A ring of 17 squares around 2/5 of a flux quantum

· · · · A ·
· · B C D ·
· · E ○ F G
H I J ○ K ·
L M N O P Q

A flux f = 2/5 threads the hole ○, and the lettered unit squares are field-free, with Neumann walls. Bound the lowest eigenvalue λ₁ of the continuum magnetic Laplacian.

Bounds, including those on the difference between two levels, are rounded outwards (lower ones down, upper ones up). Gaps and that difference come from the printed bounds.

For an upper bound, let ψ have constant modulus, and let its phase change only across the strips from the hole to the outside: C, E, K and O of length 1; FG of length 2; HIJ of length 3. They add like resistors, to Σ1/length = 29/6, so λ₁ ≤ (4π/5)²/(17×29/6) ≤ 0.0769.

From below, split ψ into its means on the squares and a remainder, which costs at least π². That gives 1/λ₁ ≤ 1/a + 1/π², where a is the lowest level of the squares' graph Laplacian, with the phase 4π/5 on NO. Less 0.0356, that matrix has these Gaussian pivots:

square | neighbours | diagonal | pivot
A | D | 0.9644 | 0.964
B | C E | 1.9644 | 1.964
C | B D | 1.9644 | 1.455
D | A C F | 2.9644 | 1.240
E | B J | 1.9644 | 1.179
F | D G K | 2.9644 | 2.091
G | F | 0.9644 | 0.486
H | I L | 1.9644 | 1.964
I | H J M | 2.9644 | 2.455
J | E I N | 2.9644 | 1.654
K | F P | 1.9644 | 0.984
L | H M | 1.9644 | 1.323
M | I L N | 2.9644 | 1.254
N | J M O | 2.9644 | 0.816
O | N P | 1.9644 | 0.738
P | K O Q | 2.9644 | 1.039
Q | P | 0.9644 | 0.0017

All 17 are positive, so a > 0.0356 and λ₁ ≥ 0.0354. On Crouzeix–Raviart triangles of diameter h:

h | edges | Liu's bound | linear Ritz | gap/Ritz | time
1 | 117 | 0.0395 | 0.0515 | 23% | 10 ms
1/2 | 438 | 0.0425 | 0.0473 | 10% | 30 ms
1/4 | 1692 | 0.0438 | 0.0458 | 4.4% | 50 ms
1/8 | 6648 | 0.04438 | 0.04514 | 1.7% | 0.2 s

Given Liu's bound on a higher level, Lehmann–Goerisch with quartic elements encloses two.

f | graph bound | given | λ₁ | λ₂ | strips' bound
1/12 | 0.00164 | λ₃ ≥ 0.339 | 0.002068 to 0.002069 | 0.1803 to 0.1804 | π²/2958 ≤ 0.00334
1/6 | 0.00656 | λ₃ ≥ 0.349 | 0.008219 to 0.008220 | 0.1645 to 0.1646 | 2π²/1479 ≤ 0.0134
1/4 | 0.0145 | λ₃ ≥ 0.36 | 0.01828 to 0.01829 | 0.1431 to 0.1432 | 3π²/986 ≤ 0.0301
1/3 | 0.0253 | λ₃ ≥ 0.37 | 0.03189 to 0.03190 | 0.1196 to 0.1197 | 8π²/1479 ≤ 0.0534
2/5 | 0.0354 | λ₃ ≥ 0.376 | 0.04475 to 0.04476 | 0.1012 to 0.1013 | 96π²/12325 ≤ 0.0769
5/12 | 0.0381 | λ₃ ≥ 0.377 | 0.04809 to 0.04810 | 0.09689 to 0.09690 | 25π²/2958 ≤ 0.0835
1/2 | 0.0472 | λ₃ ≥ 0.379 | 0.06001 to 0.06002 | 0.08269 to 0.08270 | 6π²/493 ≤ 0.121

At f = 1/2 they avoid crossing by 0.0226 to 0.0227, and the lower quartic state has these probabilities, in percent and uncertified:

   ·    ·    ·    ·  0.1    ·
   ·    ·  3.1  1.0  0.1    ·
   ·    ·  5.9    ○  0.4  0.4
13.3 11.6  9.2    ○  2.4    ·
13.4 12.1 10.0  7.2  4.9  4.9